Carrying a lower bound's operators from one geometry to the next: 10 electrons in 7 orbitals of hydrogen peroxide with its O1–O2–H4 angle at 80°

Hydrogen peroxide (H₂O₂, SMILES OO, with its heavy atoms numbered from the left), with its O1–O2–H4 angle set to 80°. Bond lengths in Å: O1–O2 1.42; O2–H4 0.97. We keep 10 electrons in 7 localized RHF/cc-pVDZ orbitals, and freeze the other 8. Filled in the mean field: 1 = σ(O2–H4), 2 = sp(O1), 3 = σ(O1–O2), 4 = p(O2), 5 = p(O1). Empty: 6 = σ*(O1–O2), 7 = σ*(O2–H4).

Let a_p and b_p remove an up and a down electron from orbital p, and E_pq = a_p†a_q + b_p†b_q. Then H = Σ h_pq E_pq + ½ Σ (pq|rs) (E_pq E_rs − δ_qr E_ps) is defined by these rounded integrals, with h_pq = h_qp and (pq|rs) = (qp|rs) = (rs|pq). Any others are set to zero. That can drop small repulsion integrals, apart from their mean field, which we add to h. With that and the rounding, this H is only a model of the active space. Energies are in millihartree.
h11 = −5480, h22 = −5514, h33 = −5955, h44 = −5025, h55 = −5145, h66 = −5221, h77 = −3963, h12 = −11, h13 = −381, h16 = 213, h17 = −610, h23 = −353, h26 = −260, h27 = −68, h36 = −65, h37 = −87, h45 = −83, h67 = 4
(11|11) = 868, (11|22) = 334, (11|33) = 535, (11|44) = 669, (11|55) = 329, (11|66) = 542, (11|77) = 703, (22|22) = 904, (22|33) = 551, (22|44) = 318, (22|55) = 735, (22|66) = 565, (22|77) = 323, (33|33) = 750, (33|44) = 568, (33|55) = 575, (33|66) = 700, (33|77) = 460, (44|44) = 792, (44|55) = 337, (44|66) = 583, (44|77) = 550, (55|55) = 790, (55|66) = 571, (55|77) = 310, (66|66) = 706, (66|77) = 465, (77|77) = 665
(13|13) = 29, (14|14) = 60, (16|16) = 30, (17|17) = 173, (23|23) = 38, (25|25) = 108, (26|26) = 55, (34|34) = 28, (35|35) = 30, (36|36) = 222, (37|37) = 13, (46|46) = 27, (47|47) = 24, (56|56) = 27, (67|67) = 16
(11|12) = −23, (11|13) = 36, (11|16) = −20, (11|17) = 97, (11|23) = 22, (11|26) = 47, (11|27) = −13, (11|36) = −150, (11|37) = 9, (11|67) = −9, (22|13) = 19, (22|16) = −30, (22|23) = 12, (22|26) = −17, (22|27) = 33, (22|36) = 189, (22|37) = 12, (33|13) = 38, (33|16) = −39, (33|17) = 96, (33|23) = 46, (33|26) = 61, (33|27) = 10, (33|37) = 23, (44|12) = −16, (44|13) = 18, (44|16) = −8, (44|17) = 167, (44|23) = 11, (44|26) = 49, (44|27) = −9, (44|36) = −180, (55|13) = 13, (55|16) = −30, (55|17) = 16, (55|23) = 24, (55|27) = 25, (55|36) = 182, (55|37) = 11, (66|13) = 23, (66|16) = −27, (66|17) = 116, (66|23) = 27, (66|26) = 45, (66|27) = 10, (66|37) = 17, (77|12) = −14, (77|13) = 26, (77|16) = −13, (77|23) = 20, (77|26) = 38, (77|27) = −10, (77|36) = −107
(12|17) = −8, (12|36) = 10, (13|16) = −27, (13|23) = 8, (13|26) = 8, (13|36) = −8, (13|37) = 15, (13|67) = −17, (14|34) = 14, (14|46) = −12, (14|47) = 30, (16|37) = −16, (16|67) = 19, (17|26) = 11, (17|36) = −76, (23|26) = 42, (23|36) = 19, (25|34) = 9, (25|35) = 24, (25|56) = 19, (26|36) = −11, (27|36) = 17, (34|35) = 10, (34|46) = −26, (35|56) = 26, (36|67) = 9, (37|67) = −13

E₀ is the lowest energy of this finite-basis H for 10 electrons with total spin 0. ⟨H⟩ is linear in the moments γ_pq = ⟨E_pq⟩ and Γ(pq|rs) = ⟨E_pq E_rs⟩ − δ_qr γ_ps, the spin-free one- and two-electron reduced density matrices (RDMs). As H is real, we can take the state to be real, with γ_pq = γ_qp and Γ(pq|rs) = Γ(rs|pq) = Γ(qp|sr). Minimizing ⟨H⟩ over all values of the moments that meet a chosen set of necessary conditions is a semidefinite program, and gives a lower bound (the variational 2-RDM method, or bootstrap).

Our operators are the excitations E_pq, the triplet excitations M_pq = √6 b_p†a_q, the singlet pairs S_pq = b_q a_p + b_p a_q, the triplet pairs T_pq = √6 a_q a_p, the hole pairs S† and T†, and c_p = √2 a_p and c†. The square roots only clear fractions. Averaging a state over all directions of its spin leaves γ and Γ unchanged, so we always do so, for trial states too. Then γ and Γ determine the averages of our operators' products. Normal ordering gives
⟨E_pq†E_rs⟩ = δ_pr γ_qs + Γ(qp|rs)
⟨M_pq†M_rs⟩ = 3δ_pr γ_qs − Γ(qp|rs) − 2Γ(qs|rp)
⟨S_pq†S_rs⟩ = Γ(pr|qs) + Γ(ps|qr)
For holes, add 2δ_pq w_rs + 2δ_rs w_pq − δ_ps w_rq − δ_rq w_ps to each Γ(pq|rs), where w = δ − γ.

The N-representability conditions that we impose are:
- Sum rules, two for the number of electrons and one for the total spin: Σ γ_pp = 10, Σ_r Γ(pq|rr) = 9γ_pq and Σ_r Γ(pr|rq) = −3γ_pq.
- Box bounds: 0 ≤ γ_pp ≤ 2, 0 ≤ Γ(pp|qq) ≤ 4, and any other γ is within ±1 and Γ within ±2.
- ⟨A†A⟩ ≥ 0 for each single operator A above.
- The square O†O has ⟨O†O⟩ ≥ 0 for every real combination O of the operators in a chosen basis, so that their moment matrix ⟨A†B⟩ is positive semidefinite. It has a block for each type of operator, and the constant 1 counts as type E. Complete blocks give the P (S, T), Q (S†, T†) and G (E, M) conditions.

This H is small enough to diagonalize, so we do that first. To make a trial state, we take the main kets of the exact lowest state, and optimize and round their amplitudes. This trial state, which we don't normalize, gives an upper bound. In its kets, pq creates the singlet pair a_p†b_q† + a_q†b_p†, and pp creates a_p†b_p†.
ψ = 500|11 22 33 44 55⟩ − 74|11 22 44 55 66⟩ − 41|22 33 44 55 77⟩ − 15|11 33 44 55 66⟩ − 14|11 23 44 55 66⟩ − 11|11 22 33 55 66⟩ − 10|11 22 33 44 66⟩ − 10|13 22 44 55 66⟩ + 9|17 22 36 44 55⟩ − 8|13 22 44 55 67⟩ − 8|22 33 44 55 66⟩ − 7|11 22 33 55 77⟩ + 7|22 44 55 66 77⟩ + 5|11 26 33 44 55⟩ − 5|17 22 33 44 55⟩ − 4|11 22 33 45 66⟩ − 4|11 27 36 44 55⟩ − 4|13 22 44 55 77⟩ − 4|17 26 33 44 55⟩ − 3|11 22 36 44 55⟩ − 3|11 22 44 55 67⟩ − 3|11 22 44 55 77⟩ + 2|17 33 44 55 66⟩ − 2|22 33 44 55 67⟩ + |23 44 55 66 77⟩
Its energy is U ≈ −30976.260, and its correlation energy, counted from its first ket, is 60. The orbitals hold 1.98, 2.00, 1.95, 2.00, 2.00, 0.06 and 0.02 electrons, each rounded separately. By the gap we mean U minus the lower bound, and by a gain or loss a rise or fall of the lower bound. We also solve with complete blocks beforehand, and use that bound and E₀ to judge our progress and decide when to stop.

We start from 49 operators, and add 46 by a quick search that, after each solve, takes the candidate with the highest estimated gain per operator. That gives this basis:
Complete blocks: S, T
Block E: E11, E13, E14, E16, E17, E21, E22, E23, E25, E26, E27, E31, E33, E34, E35, E36, E37, E43, E44, E55, E63, E71, E77
Block M: M16, M17, M44
Block S†: all but S12†, S13†, S14†, S15†, S24†, S27†, S34†, S37†, S45†, S46†, S47†, S57† and S67†
Block c†: all but c6† and c7†
The bound is then −31015.4.

At each step we look for single operators or small groups that would rule out the current minimizer, and shortlist them, mainly by cheap estimates that use ψ. We try each candidate by solving again, and keep the one that raises the bound most per operator. Those that we show or work through are picked afterwards: the winner, and a sample that favours large gains and violations. Choices are made before rounding, and ties or very near ties are broken arbitrarily. Gains, losses and computed bounds follow from the rounded gaps, so a very small gain or loss shows as zero. Moments, matrix entries, weights and other diagnostics are each rounded from unrounded values, so they can disagree in the last digits, or show as zero when small. Numbers are computed in floating point unless they are called proved. Proved bounds are rounded outwards, and the windows between them come from the printed numbers, as do percentages. By the minimizer we mean the optimal moments, taken near their analytic centre if they aren't unique.

In tables, O combines the new operators, and perhaps some already in the basis, so that its square has a negative average at the minimizer.

Steps 1 to 4, showing only what we keep:
step | gap | add | O | ⟨O†O⟩ | in ψ | gain
1 | 39.1 | 1 | E17 − 0.4 E22 − 0.3 E77 + 0.14 E71 − 0.07 E63 + 0.9 | −0.014 | 0.017 | 6.9
2 | 32.2 | E72 | E36 + 0.2 E31 + 0.2 E63 + 0.1 E72 − 0.06 E71 | −0.011 | 0.025 | 2.8
3 | 29.35 | M71 | M17 − 0.1 M71 | −0.032 | 0.0040 | 2.88
4 | 26.47 | M63 | M17 + 0.1 M63 − 0.1 M71 | −0.030 | 0.044 | 2.32

The dual solution is a certificate: it writes ⟨H⟩ as the bound plus nonnegative terms, such as weighted squares. A term's slack is its value in ψ, so the slacks add up to the gap and show where the bound, or ψ, falls short. In a tight certificate, an operator's square can therefore have a large weight only if the operator nearly annihilates ψ. A certificate's split into squares isn't unique, so squares that we quote in different places can come from different splits. If a square averages to −v at the minimizer, forcing it up to zero should raise the bound by about kv²/2, where k is its stiffness. A new operator often gains more than that, since it allows other squares too. One extra solve gives the stiffness of every square: 1/k = gᵀ(∇²Φ)⁻¹g, where g is the gradient of that average with respect to the independent moments, and Φ = −μ Σ log det is the interior-point solver's barrier, summed over the blocks and scalar inequalities, at the central path's point with μ = gap/200. These estimates can be a poor guide, so we leave them out at steps where box bounds account for much of the gap, and out of a step's table, or its set of worked examples, if that has an estimate far above the gap.

Step 5. The gap is 24.15. We try 31 candidates, and show 8.
Terms with most slack, taking at most one from each block: the square of E36 − 0.68 E17 − 0.53 E11 + 0.56 + … with weight 220 has 5; the square of S22† + 0.78 S44† + 0.6 S33† + 0.46 S55† + … with weight 45 has 2.4; the square of c2† + 0.68 c3† + 0.48 c1† with weight 186 has 2.1.
(a) The minimizer has Γ(14|24) = 0.87 (0.00 in ψ; coefficient 0 in ⟨H⟩), γ11 = 1.97, γ22 = 1.99, γ44 = 1.98, Γ(11|22) = 3.93, Γ(12|21) = −1.96 and Γ(44|44) = 1.97. For O = S12† − S44†,
⟨O†O⟩ = [2 − γ11 − γ22 + Γ(11|22) + Γ(12|21)] + [4 − 4γ44 + 2Γ(44|44)] − 4Γ(14|24) = 0.01 + 0.02 − 3.48 = −3.45, against less than 0.01 in ψ.
Adding S12† would give the enlarged matrix the lowest eigenvalue −1.8, whose eigenvector's square has stiffness 0.14, which suggests a gain of 0.23. It gains 0.94.
(b) The minimizer has Γ(34|46) = 0.073 (0.01 in ψ; coefficient −52 in ⟨H⟩, counting every term with this moment), Γ(33|66) = 0.089 (0.02 in ψ), Γ(36|36) = −0.35 (−0.29 in ψ; coefficient 222 in ⟨H⟩), γ33 = 1.93, γ44 = 1.978, γ66 = 0.109, Γ(36|44) = −0.03, Γ(36|63) = −0.03 and Γ(44|44) = 1.975. For O = M36 + 0.9 M44 − 0.2 M63,
⟨O†O⟩ = [3γ66 − 2Γ(33|66) − Γ(36|63)] + 0.81[3γ44 − 3Γ(44|44)] + 0.04[3γ33 − 2Γ(33|66) − Γ(36|63)] − 1.44[2Γ(34|46) + Γ(36|44)] + 1.2Γ(36|36) = 0.179 + 0.007 + 0.226 − 0.167 − 0.420 = −0.175, against 0.025 in ψ.
Adding M36 would give eigenvalue −0.15 and stiffness 170, so we expect 1.9. It gains 4.06.
(c) The minimizer has Γ(13|67) = 0.079 (0.02 in ψ; coefficient −34 in ⟨H⟩), γ33 = 1.930, Γ(13|31) = −1.899 and Γ(67|76) = −0.03. For O = E13 − 0.8 E76,
⟨O†O⟩ = [γ33 + Γ(13|31)] + 0.64[γ66 + Γ(67|76)] − 1.6Γ(13|67) = 0.031 + 0.051 − 0.126 = −0.044, against 0.020 in ψ.
Adding E76 would give eigenvalue −0.064 and stiffness 750, so we expect 1.5. It gains 2.48.
Gains from other candidates: E12 → 1.03; M23 → 0.91; M24 and M41 → 0.06; M66 → 1.42; T13† and T36† → 1.84.
We keep M36, which moves an electron from σ*(O1–O2) to σ(O1–O2) and flips its spin. To see why M36 and M63 go together, note that M36|11 22 44 55 66⟩ = −M63|11 22 33 44 55⟩. These kets have amplitudes −74 and 500 in ψ, so they cancel in M36 − 0.15 M63. Its square averages to 0.0087 in ψ, against 0.14 for M36 alone. The new certificate has M36 in the square of M36 + 0.32 M44 + 0.29 M16 − 0.15 M63 + …, with weight 52, and its cross terms with M36 supply 48 of the coefficient 222 of Γ(36|36) in ⟨H⟩.

Step 6. The gap is 20.09. We try 31 candidates, and show 12.
Slack in each block or other part of the certificate, leaving out any that rounds to zero: single operators 1.2, E 9.9, M 1.2, S 2.2, S† 3.6, T 0.2, c† 1.8.
(a) The minimizer has Γ(12|61) = 0.27 (−0.02 in ψ; coefficient 0 in ⟨H⟩), γ22 = 1.99, γ26 = 0.008, γ66 = 0.09, Γ(11|22) = 3.94, Γ(11|26) = 0.021, Γ(11|66) = 0.14, Γ(12|21) = −1.97 and Γ(16|61) = −0.07. For O = M12 + M16,
⟨O†O⟩ = [3γ22 − 2Γ(11|22) − Γ(12|21)] + [3γ66 − 2Γ(11|66) − Γ(16|61)] + 2[3γ26 − 2Γ(11|26) − Γ(12|61)] = 0.06 + 0.06 − 0.58 = −0.46, against 0.068 in ψ.
Adding M12 would give eigenvalue −0.26 and stiffness 7.6, so we expect 0.26. It gains 0.90.
(b) The minimizer has Γ(17|26) = −0.14 (−0.03 in ψ; coefficient 22 in ⟨H⟩) and Γ(17|17) = −0.20 (−0.16 in ψ; coefficient 173 in ⟨H⟩). For A = E17, B = E62, C = E71 and D = E63,
⟨A†A⟩ = γ77 + Γ(17|71) = 0.0296
⟨A†B⟩ = Γ(17|26) = −0.144, ⟨B†B⟩ = γ22 + Γ(26|62) = 1.91
⟨A†C⟩ = Γ(17|17) = −0.198, ⟨B†C⟩ = Γ(17|62) = 0.02, ⟨C†C⟩ = γ11 + Γ(17|71) = 1.97
⟨A†D⟩ = Γ(17|36) = 0.125, ⟨B†D⟩ = γ23 + Γ(26|63) = 0.01, ⟨C†D⟩ = Γ(17|63) = −0.03, ⟨D†D⟩ = γ33 + Γ(36|63) = 1.91
So O = A + 0.1B + 0.1C − 0.06D has ⟨O†O⟩ = −0.0075, against 0.016 in ψ.
Adding E62 would give eigenvalue −0.023 and stiffness 2600, so we expect 0.69. It gains 2.33.
(c) The minimizer has Γ(24|46) = −0.28 (−0.02 in ψ; coefficient 0 in ⟨H⟩), γ44 = 1.99, Γ(22|66) = 0.16, Γ(26|44) = 0.02, Γ(26|62) = −0.08 and Γ(44|44) = 1.99. For O = M26 − M44,
⟨O†O⟩ = [3γ66 − 2Γ(22|66) − Γ(26|62)] + [3γ44 − 3Γ(44|44)] + 2[2Γ(24|46) + Γ(26|44)] = 0.03 + 0.00 − 1.08 = −1.05, against 0.01 in ψ.
Adding M26 would give eigenvalue −0.53 and stiffness 2.6, so we expect 0.37. It gains 0.90.
Gains from other candidates: E51 → 0.14; M15 and M53 → 0.13; M27 → 0.00; M32 → 0.55; M62 → 0.32; S13† → 0.99; S67† → 0.21; T12†, T16† and T17† → 1.25; T12† and T17† → 0.71.
We keep E62, which moves an electron from sp(O1) to σ*(O1–O2).

Steps 7 to 22, showing only what we keep:
step | gap | add | O | ⟨O†O⟩ | in ψ | gain
7 | 17.76 | E76 | E13 − 0.7 E76 − 0.6 E23 | −0.029 | 0.015 | 1.33
8 | 16.43 | M23 | M44 − 0.9 M23 | −0.16 | 0.006 | 1.18
9 | 15.25 | E67 | E67 − 0.7 E37 − 0.6 E31 | −0.028 | 0.010 | 1.17
10 | 14.08 | E61 | E21 − 0.1 E61 | −0.030 | 0.027 | 1.50
11 | 12.58 | E12 | E23 + 0.9 E12 | −0.22 | 0.018 | 0.70
12 | 11.88 | E53 | E43 + E53 | −0.12 | 0.001 | 0.73
13 | 11.15 | T17†, T27†, T37† | T17† + 0.7 T27† + 0.5 T37† | −0.056 | 0.0089 | 2.06
14 | 9.09 | T36† | T36† − 0.8 T17† | −0.015 | 0.0010 | 0.58
15 | 8.51 | T16† | T36† + 0.5 T16† | −0.021 | 0.0084 | 0.64
16 | 7.87 | S13† | S13† + S55† | −3.9 | 0.01 | 0.63
17 | 7.24 | T26† | T26† + 0.9 T36† | −0.020 | 0.0027 | 0.63
18 | 6.61 | M13 | M44 − 0.6 M13 | −0.034 | 0.016 | 0.51
19 | 6.10 | M55 | M17 + 0.9 M55 − 0.1 M71 | −0.028 | 0.0043 | 0.40
20 | 5.70 | S12† | S12† − S44† | −0.81 | 0.003 | 0.20
21 | 5.50 | E73 | (no short one found with round coefficients and a sizeable violation) | – | – | 0.17
22 | 5.33 | S27† | S27† − S55† | −0.12 | 0.006 | 0.15

With 24 operators added, the gap is 5.18. We stop here, and accept this gap against the 2.766 that complete blocks would leave. We try removing each operator in turn, and drop 46 that add little. We keep these, with a gap of 5.56:
Block E: all but E12, E14, E15, E24, E32, E35, E41, E42, E45, E46, E47, E51, E52, E54, E56, E57, E64, E65, E66, E74 and E75
Block M: M13, M16, M17, M23, M36, M44, M55, M63, M71
Block S: S11, S13, S22, S23, S33, S44, S55, S66, S77
Block S†: all but S14†, S15†, S24†, S34†, S37†, S45†, S46†, S47†, S57† and S67†
Block T†: T16†, T17†, T26†, T27†, T36†, T37†
Block c†: c4†, c5†

The sum-of-squares certificate for the conditions that we chose, rounded to rational numbers and verified in exact arithmetic, proves E₀ ≥ −30981.83. These are some of its main squares:
weight | operator | slack
481 | E17 − 0.27 E77 − 0.2 E36 + 0.94 + … | 0.6
418 | E36 − 0.35 E44 − 0.35 E11 + 0.6 + … | 0.7
60 | M17 − 0.37 M36 + 0.19 M55 − 0.1 M71 + … | 0.2
31 | S66 + 0.15 S33 − 0.06 S23 − 0.05 S13 + … | 0.1
Since E17 takes an electron from the nearly empty σ*(O2–H4), it nearly annihilates ψ, and its square averages to only 0.020 there.
Since E36 puts an electron into the nearly full σ(O1–O2), it nearly annihilates ψ, and its square averages to only 0.051 there.
Note that M17|22 33 44 55 77⟩ = −M71|11 22 33 44 55⟩. These kets have amplitudes −41 and 500 in ψ, so they cancel in M17 − 0.082 M71. Its square averages to 0.0021 in ψ, against 0.042 for M17 alone.

With the trial state, we have proved −30981.83 ≤ E₀ ≤ −30976.25, a window of 5.58, or 9.3% of ψ's correlation energy. Our earlier diagonalization gave E₀ ≈ −30976.61, so the lower bound is off by 5.22 and the upper by 0.36.

The next geometry: 10 electrons in 7 orbitals of hydrogen peroxide with its O1–O2–H4 angle at 100°. We number each geometry's orbitals to match the last as well as we can, by their names, integrals and mean-field density, and carry each operator over by those numbers. H now has these integrals:
h11 = −5422, h22 = −5446, h33 = −5909, h44 = −5014, h55 = −5097, h66 = −5209, h77 = −3815, h12 = −11, h13 = −348, h16 = 192, h17 = −727, h23 = −332, h26 = −269, h36 = −47, h37 = 8, h45 = −79
(11|11) = 876, (11|22) = 313, (11|33) = 522, (11|44) = 670, (11|55) = 312, (11|66) = 529, (11|77) = 709, (22|22) = 905, (22|33) = 546, (22|44) = 315, (22|55) = 736, (22|66) = 572, (22|77) = 284, (33|33) = 750, (33|44) = 571, (33|55) = 571, (33|66) = 704, (33|77) = 443, (44|44) = 791, (44|55) = 336, (44|66) = 580, (44|77) = 557, (55|55) = 791, (55|66) = 578, (55|77) = 282, (66|66) = 712, (66|77) = 451, (77|77) = 665
(13|13) = 29, (14|14) = 65, (16|16) = 31, (17|17) = 174, (23|23) = 37, (25|25) = 107, (26|26) = 56, (34|34) = 29, (35|35) = 29, (36|36) = 223, (37|37) = 15, (46|46) = 27, (47|47) = 26, (56|56) = 27, (67|67) = 17
(11|12) = −19, (11|13) = 16, (11|16) = −15, (11|17) = 103, (11|23) = 18, (11|26) = 45, (11|36) = −159, (11|37) = 17, (22|12) = 6, (22|13) = 24, (22|16) = −24, (22|17) = 21, (22|23) = 11, (22|26) = −16, (22|36) = 189, (22|45) = −7, (22|67) = −6, (33|13) = 45, (33|16) = −39, (33|17) = 111, (33|23) = 44, (33|26) = 62, (33|45) = 6, (44|12) = −10, (44|13) = 19, (44|16) = −12, (44|17) = 171, (44|23) = 10, (44|26) = 48, (44|36) = −181, (44|37) = −6, (44|67) = 15, (55|13) = 19, (55|16) = −24, (55|17) = 32, (55|23) = 22, (55|26) = 7, (55|36) = 182, (55|37) = −6, (66|13) = 30, (66|16) = −28, (66|17) = 125, (66|23) = 26, (66|26) = 45, (66|67) = 6, (77|12) = −14, (77|17) = 19, (77|23) = 13, (77|26) = 35, (77|36) = −123, (77|37) = 14, (77|67) = 6
(12|36) = 7, (13|16) = −28, (13|17) = 12, (13|23) = 7, (13|26) = 7, (13|36) = −7, (13|37) = 14, (13|67) = −17, (14|25) = 6, (14|34) = 16, (14|35) = 7, (14|46) = −13, (14|47) = 32, (16|17) = −7, (16|37) = −15, (16|67) = 19, (17|26) = 13, (17|36) = −70, (17|37) = −11, (17|67) = 7, (23|26) = 42, (23|36) = 19, (25|34) = 9, (25|35) = 23, (25|56) = 19, (26|36) = −11, (34|35) = 10, (34|46) = −26, (34|47) = 6, (35|56) = 26, (36|67) = −6, (37|67) = −15, (46|47) = −6

As before, we first diagonalize H, solve with complete blocks, and make a trial state:
ψ = 500|11 22 33 44 55⟩ − 73|11 22 44 55 66⟩ − 41|22 33 44 55 77⟩ − 15|11 33 44 55 66⟩ − 14|11 23 44 55 66⟩ − 11|11 22 33 55 66⟩ − 10|11 22 33 44 66⟩ + 8|17 22 36 44 55⟩ − 7|11 22 33 55 77⟩ − 7|13 22 44 55 66⟩ + 7|22 44 55 66 77⟩ − 6|13 22 44 55 67⟩ − 6|13 22 44 55 77⟩ − 6|22 33 44 55 66⟩ − 4|11 22 33 45 66⟩ + 4|11 26 33 44 55⟩ − 4|17 22 33 44 55⟩ − 4|17 26 33 44 55⟩ + 3|11 22 33 55 67⟩ − 3|11 22 44 55 77⟩ − 2|11 22 36 44 55⟩ + |17 33 44 55 66⟩ + |23 44 55 66 77⟩
Its energy is U ≈ −30745.221, and its correlation energy, counted from its first ket, is 58. The orbitals hold 1.98, 2.00, 1.95, 2.00, 2.00, 0.05 and 0.02 electrons.

With the same 73 operators, the bound is −31001.9 and the gap is 256.7. This is what removing some of them would lose, for the last H and for this one:
operator | loss before | loss now
1 | 5.84 | 4.2
E13 | 0.64 | 1.6
E16 | 5.92 | 4.9
E23 | 0.40 | 0.5
E31 | 1.61 | 2.1
E53 | 80.0 | 80
S11 | 0.83 | 0.7
S35† | 0.40 | 0.3
T17† | 2.20 | 1.1

Step 1. The gap is 256.7. We try 30 candidates, and show 9.
Slack by part: box bounds 252, E 3, S† 1, T† 1.
Terms with most slack: 14(2 + Γ(14|35)) has 28; 14(2 + Γ(14|53)) has 28.
(a) The minimizer has Γ(14|25) = −2 (0.00 in ψ; coefficient 12 in ⟨H⟩), Γ(14|52) = −2 (0.00 in ψ; coefficient 12 in ⟨H⟩), γ11 = 1.98, γ22 = 1.99, γ44 = 2.00, Γ(14|14) = 0.01, Γ(14|41) = −1.98 and Γ(25|52) = −1.99. For O = E52 + 0.7 E14 + 0.7 E41,
⟨O†O⟩ = [γ22 + Γ(25|52)] + 0.49[γ44 + Γ(14|41)] + 0.49[γ11 + Γ(14|41)] + 1.4Γ(14|25) + 1.4Γ(14|52) + 0.98Γ(14|14) = 0.00 + 0.01 + 0.00 − 2.80 − 2.80 + 0.01 = −5.58, against 0.01 in ψ.
Adding E14, E41 and E52 would constrain Γ(14|35), Γ(14|53), Γ(14|25) and Γ(14|52), whose box-bound terms have slack 28 + 28 + 24 + 24 = 104. They gain 104.0, and separately they gain 52.0, 52.0 and 0.0.
(b) The minimizer has Γ(14|35) = −2 (0.00 in ψ; coefficient 14 in ⟨H⟩), γ33 = 1.95 and Γ(35|53) = −1.95. For O = E14 + E53,
⟨O†O⟩ = [γ44 + Γ(14|41)] + [γ33 + Γ(35|53)] + 2Γ(14|35) = 0.02 + 0.00 − 4.00 = −3.98, against 0.02 in ψ.
Adding E14 would constrain Γ(14|35) and Γ(14|52), whose box-bound terms have slack 28 + 24 = 52. It gains 52.0.
(c) The minimizer has Γ(33|45) = −2 (0.00 in ψ; coefficient 12 in ⟨H⟩), Γ(22|45) = 2 (0.00 in ψ; coefficient −14 in ⟨H⟩), γ55 = 2.00, Γ(22|22) = 1.99, Γ(22|33) = 3.89, Γ(33|33) = 1.95 and Γ(45|54) = −1.99. For O = E45 − 0.7 E22 + 0.7 E33,
⟨O†O⟩ = [γ55 + Γ(45|54)] + 0.49[γ22 + Γ(22|22)] + 0.49[γ33 + Γ(33|33)] − 1.4Γ(22|45) + 1.4Γ(33|45) − 0.98Γ(22|33) = 0.01 + 1.95 + 1.91 − 2.80 − 2.80 − 3.81 = −5.54, against 0.05 in ψ.
Adding E45 would constrain Γ(22|45) and Γ(33|45), whose box-bound terms have slack 28 + 24 = 52. It gains 51.7.
Gains from other candidates: E41 → 52.0; E54 → 51.7; M37 → 24.1; M67 → 24.1; S67 → 22.5; S34† → 24.0.
We keep E14, which moves an electron from p(O2) to σ(O2–H4). The new certificate has E14 in the square of E53 + 0.86 E25 + 0.24 E34 + 0.18 E14 + …, with weight 38, and its cross terms with E14 supply all of the coefficient 14 of Γ(14|35) in ⟨H⟩.

Step 2. The gap is 204.7. We try 30 candidates, and show 11.
(a) The minimizer has Γ(14|53) = −2 (0.00 in ψ; coefficient 14 in ⟨H⟩), γ11 = 1.98, γ33 = 1.95, Γ(14|41) = −1.98 and Γ(35|53) = −1.95. For O = E41 + E53,
⟨O†O⟩ = [γ11 + Γ(14|41)] + [γ33 + Γ(35|53)] + 2Γ(14|53) = 0.00 + 0.00 − 4.00 = −4.00, against less than 0.01 in ψ.
Adding E41 would constrain Γ(14|53) and Γ(14|25), whose box-bound terms have slack 28 + 24 = 52. It gains 52.0.
(b) The minimizer has Γ(46|74) = 2 (0.00 in ψ; coefficient −12 in ⟨H⟩), γ44 = 2.00, γ77 = 0.02, Γ(44|44) = 1.99, Γ(44|67) = 0.01, Γ(66|77) = 0.02 and Γ(67|76) = −0.01. For O = M44 + M67,
⟨O†O⟩ = [3γ44 − 3Γ(44|44)] + [3γ77 − 2Γ(66|77) − Γ(67|76)] − 2[Γ(44|67) + 2Γ(46|74)] = 0.03 + 0.03 − 8.02 = −7.96, against 0.04 in ψ.
Adding M67 would constrain Γ(46|74), whose box-bound term has slack 24. It gains 24.1.
Gains from other candidates: E35 → 27.7; E45 → 51.7; E47 → 47.9; E52 → 23.9; S37 → 22.9; S67 → 22.5; S34† → 24.0; S37† → 24.2; T34†, T46† and T47† → 48.2.
We keep E41, which moves an electron from σ(O2–H4) to p(O2). The new certificate has E41 in the square of E53 + 0.86 E25 + 0.41 E41 + 0.23 E34 + …, with weight 17, and its cross terms with E41 supply all of the coefficient 14 of Γ(14|53) in ⟨H⟩.

Step 3. The gap is 152.7. We try 30 candidates, and show 9.
Terms with most slack: 14(2 − Γ(22|45)) has 28; 12(2 − Γ(46|74)) has 24; 12(2 + Γ(33|45)) has 24.
(a) The minimizer has Γ(33|45) = −2 (0.00 in ψ; coefficient 12 in ⟨H⟩), Γ(22|45) = 2 (0.00 in ψ; coefficient −14 in ⟨H⟩), γ22 = 1.99, γ33 = 1.95, γ44 = 2.00, Γ(22|22) = 1.99, Γ(22|33) = 3.89, Γ(33|33) = 1.95 and Γ(45|54) = −1.99. For O = E54 − 0.7 E22 + 0.7 E33,
⟨O†O⟩ = [γ44 + Γ(45|54)] + 0.49[γ22 + Γ(22|22)] + 0.49[γ33 + Γ(33|33)] − 1.4Γ(22|45) + 1.4Γ(33|45) − 0.98Γ(22|33) = 0.01 + 1.95 + 1.91 − 2.80 − 2.80 − 3.81 = −5.54, against 0.05 in ψ.
Adding E54 would constrain Γ(22|45) and Γ(33|45), whose box-bound terms have slack 28 + 24 = 52. It gains 51.7.
(b) The minimizer has Γ(34|74) = −2 (0.00 in ψ; coefficient 12 in ⟨H⟩), Γ(34|43) = −1.95 and Γ(47|74) = −0.02. For O = E43 + 0.6 E74,
⟨O†O⟩ = [γ33 + Γ(34|43)] + 0.36[γ44 + Γ(47|74)] + 1.2Γ(34|74) = 0.00 + 0.71 − 2.40 = −1.69, against 0.72 in ψ.
Adding E74 would constrain Γ(34|74) and Γ(34|47), whose box-bound terms have slack 24 + 15 = 39. It gains 43.1.
(c) The minimizer has Γ(46|74) = 2 (0.00 in ψ; coefficient −12 in ⟨H⟩), γ77 = 0.02, Γ(44|44) = 1.99, Γ(44|67) = 0.01, Γ(66|77) = 0.02 and Γ(67|76) = −0.01. For O = M44 + M67,
⟨O†O⟩ = [3γ44 − 3Γ(44|44)] + [3γ77 − 2Γ(66|77) − Γ(67|76)] − 2[Γ(44|67) + 2Γ(46|74)] = 0.03 + 0.03 − 8.02 = −7.96, against 0.04 in ψ.
Adding M67 would constrain Γ(46|74), whose box-bound term has slack 24. It gains 24.0.
Gains from other candidates: E57 → 23.9; M37 → 24.1; M76 → 24.0; S67 → 22.5; S24† → 0.0; S34† → 24.0.
We keep E54, which moves an electron from p(O2) to p(O1).

Steps 4 to 8, showing only what we keep:
step | gap | add | O | ⟨O†O⟩ | in ψ | gain
4 | 101.0 | E47 | E43 + E47 | −4.0 | <0.01 | 48.0
5 | 53.0 | M67 | M44 + M67 | −8.0 | 0.04 | 24.0
6 | 28.96 | S67† | S44† − 0.8 S67† | −5.2 | 1.2 | 23.95
7 | 5.01 | M26 | M36 + 0.8 M26 − 0.12 M63 | −0.0093 | 0.0023 | 0.30
8 | 4.71 | M54 | M44 + 0.8 M54 | −0.038 | 0.0004 | 0.29

With 8 operators added, the gap is 4.42. We stop here, and accept this gap against the 2.401 that complete blocks would leave. We try removing each operator in turn, and drop E27, E72, M23, S56†, T27†, c4† and c5†, which add little. The gap is then 4.67.

The sum-of-squares certificate for the conditions that we chose, rounded to rational numbers and verified in exact arithmetic, proves E₀ ≥ −30749.90. These are some of its main squares:
weight | operator | slack
496 | E17 − 0.22 E77 − 0.17 E22 + 0.91 + … | 0.48
431 | E36 − 0.35 E11 − 0.34 E44 + 0.42 + … | 0.55
71 | M17 − 0.2 M36 + 0.17 M55 − 0.09 M71 + … | 0.13
37 | M36 + 0.73 M26 − 0.5 M55 + 0.24 M16 + … | 0.09
Note that M17|22 33 44 55 77⟩ = −M71|11 22 33 44 55⟩. These kets have amplitudes −41 and 500 in ψ, so they cancel in M17 − 0.082 M71. Its square averages to 0.0018 in ψ, against 0.042 for M17 alone.

With the trial state, we have proved −30749.90 ≤ E₀ ≤ −30745.22, a window of 4.68, or 8.1% of ψ's correlation energy. Our earlier diagonalization gave E₀ ≈ −30745.55, so the lower bound is off by 4.35 and the upper by 0.33.

Here is a summary, with the gap that each H has if we give it the final basis, or complete blocks:
O1–O2–H4 in degrees | gap at first | added | dropped | kept | gap then | with the final basis | with complete blocks
80 | 39.1 | 24 | 46 | 73 | 5.56 | 149.3 | 2.766
100 | 256.7 | 8 | 7 | 74 | 4.67 | 4.67 | 2.401